Bosons with three-body repulsion on the hexagonal close-packed lattice at fixed chemical potential: moment bootstrap

Each site of the infinite hexagonal close-packed lattice holds any number of bosons, n = b†b. A site has 6 in-plane bonds and 6 interlayer bonds.
H = −Σ_in-plane (b_i†b_j + h.c.) − ½ Σ_interlayer (b_i†b_j + h.c.) + 5 Σ n_i(n_i − 1) + (5/3) Σ n_i(n_i − 1)(n_i − 2) − 2 Σ n_i.
Bound e, the lowest energy per site over all particle numbers.

Bounds and proved ranges are rounded outwards (lower ends down, upper ends up). Gaps come from the rounded bounds.

For a first lower bound, dropping (b_i − b_j)†(b_i − b_j) ≥ 0 from every bond leaves 5n(n − 1) + (5/3)n(n − 1)(n − 2) − 11n on each site. For n = 0, 1, 2, … this convex function starts 0, −11, −12, 7, 56, so e ≥ −12.

Trial states give the upper bounds −7.359 from a mean-field product with ⟨n⟩ = 1.20 and |⟨b⟩| = 1.01; −7.384 from a product of clusters of 4 sites.

The bootstrap works with the moments of a large periodic lattice's ground state, which stays a ground state when averaged over the space group, complex conjugation and the global phase. Let 1 be a neighbour of site 0 across an in-plane bond and 2 be a neighbour across an interlayer bond, and average over the choices. Then
e = −2⟨n⟩ + 5⟨b†²b²⟩ + (5/3)⟨b†³b³⟩ − 6⟨b₀†b₁⟩ − 3⟨b₀†b₂⟩.
Minimizing this under constraints that the ground state obeys gives a lower bound. For any operators O, the matrix ⟨O†O′⟩ is positive (positivity), and ⟨[H, O]⟩ = 0 (stationarity). As no O can lower the energy, the matrix G(O, O′) = ½⟨O†[H, O′] + O′†[H, O]⟩ is positive too (stability). For example,
G(b, b) = 2⟨n⟩ − 10⟨b†²b²⟩ − 5⟨b†³b³⟩ + 6⟨b₀†b₁⟩ + 3⟨b₀†b₂⟩
G(b†, b†) = −2 + 18⟨n⟩ + 25⟨b†²b²⟩ + 5⟨b†³b³⟩ − 6⟨b₀†b₁⟩ − 3⟨b₀†b₂⟩
G(n, n) = 6⟨b₀†b₁⟩ + 3⟨b₀†b₂⟩
G(b², b²) = −6⟨b†²b²⟩ − 30⟨b†³b³⟩ − 10⟨b†⁴b⁴⟩ + 12⟨b₀†²b₀b₁⟩ + 6⟨b₀†²b₀b₂⟩
G(b†b², b†b²) = −8⟨b†²b²⟩ − 48⟨b†³b³⟩ − 35⟨b†⁴b⁴⟩ − 5⟨b†⁵b⁵⟩ + 12⟨b₀†²b₀b₁⟩ + 6⟨b₀†²b₀b₂⟩ + 6⟨b₀†³b₀²b₁⟩ + 3⟨b₀†³b₀²b₂⟩
G(b†², b†²) = 12 + 204⟨n⟩ + 306⟨b†²b²⟩ + 110⟨b†³b³⟩ + 10⟨b†⁴b⁴⟩ − 24⟨b₀†b₁⟩ − 12⟨b₀†b₂⟩ − 12⟨b₀†²b₀b₁⟩ − 6⟨b₀†²b₀b₂⟩
G(b, b†b²) = −8⟨b†²b²⟩ − 20⟨b†³b³⟩ − 5⟨b†⁴b⁴⟩ + 6⟨b₀†²b₀b₁⟩ + 3⟨b₀†²b₀b₂⟩

The first rung is positivity for the operators 1, b₀², b₀³, and b, b† and n on site 0 and its 12 neighbours. Later rungs add stationarity and stability, which grow with the moments in use, and these groups of operators with their adjoints (not counting any that the first rung has):
hops (24 operators): b_i†b_j, n_j on bonds at site 0
cubics (122 operators): b_i, n_i b_i, n_i b_j, b_i†b_j² on the hops' bonds
pairs (49 operators): b_i², b_i b_j there
quartics (73 operators): b_i†²b_i², b_i†²b_i b_j, n_i n_j there
integers: ⟨O†(n₀ − m)(n₀ − m − 1)O′⟩ is positive, for m = 0…3 and O of degree 2 or less
Each dual certificate is checked in interval arithmetic. Its residual is controlled by a priori bounds ⟨b†ᵏbᵏ⟩ ≤ 2.1, 2.4, 2.9, 4.2, … for k = 1, 2, …, which follow from G(bᵏ, bᵏ) ≥ 0.

Each row keeps the earlier constraints. Where there was a choice, the first column shows the gap that each candidate would leave, and the best was taken. Gaps to −7.384 are relative to the size of the best trial state's hopping energy, which is 9.23.
gap if added | added | moments | largest matrix | e ≥ | gap | seconds (other candidates excluded)
– | first rung | 19 | 14 | −12.801 | 59% | 0.04
– | stationarity and stability | 47 | 14 | −12.801 | 59% | 0.05
hops 16%, cubics 6.0%, pairs 59%, quartics 51%, integers 50%* | cubics | 233 | 74 | −7.941 | 6.0% | 0.4
hops 4.1%, pairs 6.0%, quartics 4.8%, integers 6.0% | hops | 540 | 74 | −7.767 | 4.1% | 1
pairs 4.1%, quartics 4.0%, integers 4.1%* | quartics | 1169 | 111 | −7.749 | 4.0% | 7
pairs 3.9%, integers 3.5% | integers | 1169 | 111 | −7.709 | 3.5% | 4
– | pairs | 1339 | 111 | −7.704 | 3.5% | 9
The last rung has 45 stationarity equations. Its gap is 4.6% without hops, 4.1% without cubics, 3.9% without integers, 3.7% without quartics, 3.7% without stability and still 3.5% without pairs or without stationarity. An asterisk means that the solver stalled short of the optimum, and the entry is the best that was certified with those constraints or some of them.

Some optimal moments of the first and last rungs follow. They are uncertified, and quantities at an optimum use their unrounded values. Extremizing a moment on the last rung, with the energy held below the best trial state's, proves a range for it. A dash marks a first-rung moment that isn't in e, or a range that wasn't calculated.
moment | first rung | last rung | proved range
⟨n⟩ | 1.60 | 1.23 | 1.00 to 1.34
⟨b†²b²⟩ | 0.96 | 0.79 | 0.49 to 0.99
⟨b₀†b₁⟩ | 1.60 | 1.06 | 0.89 to 1.15
⟨b₀†b₂⟩ | 1.600 | 1.049 | –
⟨n₀n₁⟩ | – | 1.448 | –
⟨b†³b³⟩ | 0.000 | 0.185 | –
The bounds leave open whether the density is exactly 1. In all, −7.704 ≤ e ≤ −7.384. Fitted to the last rung's moments, the operator A ≈ b₀ + 0.38n₀b₀ − 0.17 Σ_in-plane b_j − 0.07 Σ_interlayer b_j + 0.04n₀ Σ_in-plane b_j + 0.022n₀ Σ_interlayer b_j − 0.043 Σ_in-plane n_j b_j − 0.02 Σ_interlayer n_j b_j has ⟨A†A⟩ = 0.000022 before rounding, against 1.2 for its first term alone, so its square is a nearly tight constraint.

With stationarity, stability, cubics, hops and quartics added, at other chemical potentials:
coefficient of Σ n | e ≥ | trial state's e | ⟨n⟩
3 | −2.65 | −2.44 | 0.58 to 0.89
1/2 | −4.93 | −4.63 | 0.79 to 1.13
−9/2 | −11.05 | −10.61 | 1.17 to 1.53
−7 | −14.78 | −14.28 | 1.32 to 1.70